Local-energy lower bounds in the Pᵉ sector of charges −2, −3, +5 with masses 4, 1, 6

Particles 1, 2 and 3 have charges −2, −3, +5 and masses 4, 1, 6, and move in continuous space. With ħ = 1,
H = p₁²/8 + p₂²/2 + p₃²/12 − 10/r₁ − 15/r₂ + 6/r₁₂,
where r₁ and r₂ are measured from particle 3 and p₃ = −p₁ − p₂.
The Pᵉ sector has L = 1 and even parity. It has no s orbitals, so its continuum starts at E∞ = −30, the 2p energy of the pair (1, 3), whose reduced mass is 2.4. Bound the bottom E₁ of its spectrum from below without knowing any higher level, with gaps relative to the binding energy B = E∞ − E₁.

Bounds and the final range are rounded outwards (lower ends down, upper ends up). Gaps come from the printed numbers.

Barta's inequality. Every function of the sector with L_z = 1 is A times a function of r₁, r₂, r₁₂, with wⱼ = xⱼ + iyⱼ and A = w₁z₂ − z₁w₂. Take φ = N exp(−S) with N = A, which needn't be normalizable. Writing ψ = φf gives ⟨H⟩ = ∫ |φ|² Σᵢ|∇ᵢf|²/(2mᵢ) + ⟨Hφ/φ⟩, so E₁ is at least the infimum of the local energy Hφ/φ = V + Σᵢ(ΔᵢS − |∇ᵢS|² + 2∇ᵢS·∇ᵢN/N)/(2mᵢ), as the kinetic energy annihilates N. The poles of the potential V cancel if S's slope in each distance is exactly that pair's reduced mass times its attraction, divided by 1 plus the order of N's zero where that pair meets, here 2.4 × 10/2, (6/7) × 15/2 and −0.8 × 6/2. That gives S₀ = 12r₁ + (45/7)r₂ − 2.4r₁₂ and, with θᵢ the angle at particle i,
Hφ/φ = −8079/140 + 7.2 cos θ₁ + (108/7) cos θ₂ − (90/7) cos θ₃.
This is least on a straight line, since a stationary triangle would need all three cosines' coefficients to share a strict sign. With particle 1, 2 or 3 in the middle it is −8727/140, −11031/140 or −3111/140, so E₁ ≥ −11031/140. Dropping the repulsion and p₃² gives −78.125, which is better. From above, 126 Hylleraas terms give E₁ ≤ −40.0775, which sets the scale B ≈ 10.08.

Cubic corrections. Take S = S₀ + P/(ℓ² + r₁² + r₂²) with ℓ = 0.5, where the cubic P leaves those slopes unchanged wherever two particles meet. Hφ/φ is concave in P, so the best P solves a convex problem. Its terms were dropped one at a time, always the one least missed on a sample of triangles. The table admits them in the reverse order, and gives the best bound so far:
term added | E₁ ≥ | gap/B
r₁₂² | −11031/140 | 3.8
r₁(r₂² − r₁₂²) | −66.1 | 2.6
r₂³ | −58.7 | 1.8
r₁³ | −56.6 | 1.6
r₂(r₁² − r₁₂²) | −55.1 | 1.5
r₁₂³ | −53.1 | 1.3
[r₁r₂(r₁ + r₂ − r₁₂) + r₁₂(r₁² + r₂²)/2] | −48.22 | 0.81
r₁² | −47.93 | 0.78
r₂² | −46.72 | 0.66
r₁₂(r₁² − r₂²) | −46.62 | 0.65
With all the terms, ℓ = 0.2 gives −47.75, ℓ = 1 gives −47.32 and ℓ = 3 gives −60.6.

Certificates. Clearing denominators turns Hφ/φ − E into a polynomial of degree 11, and its Bernstein coefficients are checked to be nonnegative on boxes of size and shape that cover all triangles, however large. With P's coefficients rounded, which can cost a little,
P = 0.52r₁₂² − 2.3r₁(r₂² − r₁₂²) proves E₁ ≥ −66.6;
P = 1.26r₁₂² − 2.43r₁³ − 2.25r₂³ − 0.69r₁(r₂² − r₁₂²) − 0.87r₂(r₁² − r₁₂²) proves E₁ ≥ −55.2;
P = 1.56r₁² + 0.937r₂² + 0.853r₁₂² − 6.37r₁³ − 4.36r₂³ − 2.08r₁₂³ − 3.02r₁(r₂² − r₁₂²) − 3.5r₂(r₁² − r₁₂²) + 3.07[r₁r₂(r₁ + r₂ − r₁₂) + r₁₂(r₁² + r₂²)/2] proves E₁ ≥ −46.73. On a few triangles, the local energy of S₀ compares as follows with that for the last P, whose three parts use the unrounded slopes:
r₁, r₂, r₁₂ | Hφ/φ for S₀ | S's three slopes | V | terms linear in S | quadratic term | Hφ/φ
0.2, 0.4, 0.2 | −62.3 | 11.6, 4.06, −0.279 | −57.50 | 66.83 | −45.07 | −35.74
0.2, 0.4, 0.4 | −45.6 | 11.6, 4.32, 0.597 | −72.5 | 72.0 | −44.1 | −44.6
0.2, 0.4, 0.6 | −22.2 | 12.2, 5.09, 0.363 | −77.50 | 75.65 | −38.72 | −40.57
0.2, 1, 1.2 | −22.2 | 12.6, 2.37, 0.618 | −60.000 | 58.037 | −34.873 | −36.836
0.4, 0.2, 0.2 | −78.8 | 8.62, 6.13, −0.364 | −70.0 | 83.9 | −47.7 | −33.8
0.6, 0.8, 1 | −41.0 | 8.93, 3.22, 1.40 | −29.4 | 20.4 | −29.4 | −38.4
1, 0.4, 0.8 | −64.2 | 5.20, 6.69, 1.14 | −40.0 | 45.4 | −35.3 | −29.9
1.2, 1.6, 2 | −41.0 | 8.43, 3.19, 1.27 | −14.7 | 9.4 | −26.6 | −31.9

What holds the cubic bound down at ℓ = 0.5. The dual optimum (uncertified) is a distribution over the triangles where Hφ/φ is least. Each row merges nearby triangles and shows the heaviest:
weight | r₁, r₂, r₁₂
64% | 0.268, 0.426, 0.552
13% | 0.010, 0.358, 0.348 (flat)
10% | infinitely large, as 1.00 : 1.00 : ≈ 0 (flat)
8% | 0.154, 0.154, ≈ 0 (flat)
3% | infinitely large, as 1.00 : ≈ 0 : 1.00 (flat)
2% | 0.308, ≈ 0, 0.308 (flat)
< 1% | all others

Higher degrees. Take S = S₀ + P/(ℓ² + r₁² + r₂²)ⁿ, with P of degree 2n + 1 and ℓ from a coarse scan:
n | coefficients | ℓ | E₁ ≥ | gap/B | seconds
1 | 10 | 0.5 | −46.62 | 0.65 | 1
2 | 40 | 0.5 | −40.752 | 0.067 | 8
3 | 98 | 0.3 | −40.1463 | 0.0068 | 80
So −40.1463 ≤ E₁ ≤ −40.0775. The binding energy lies between 10.0775 and 10.1463.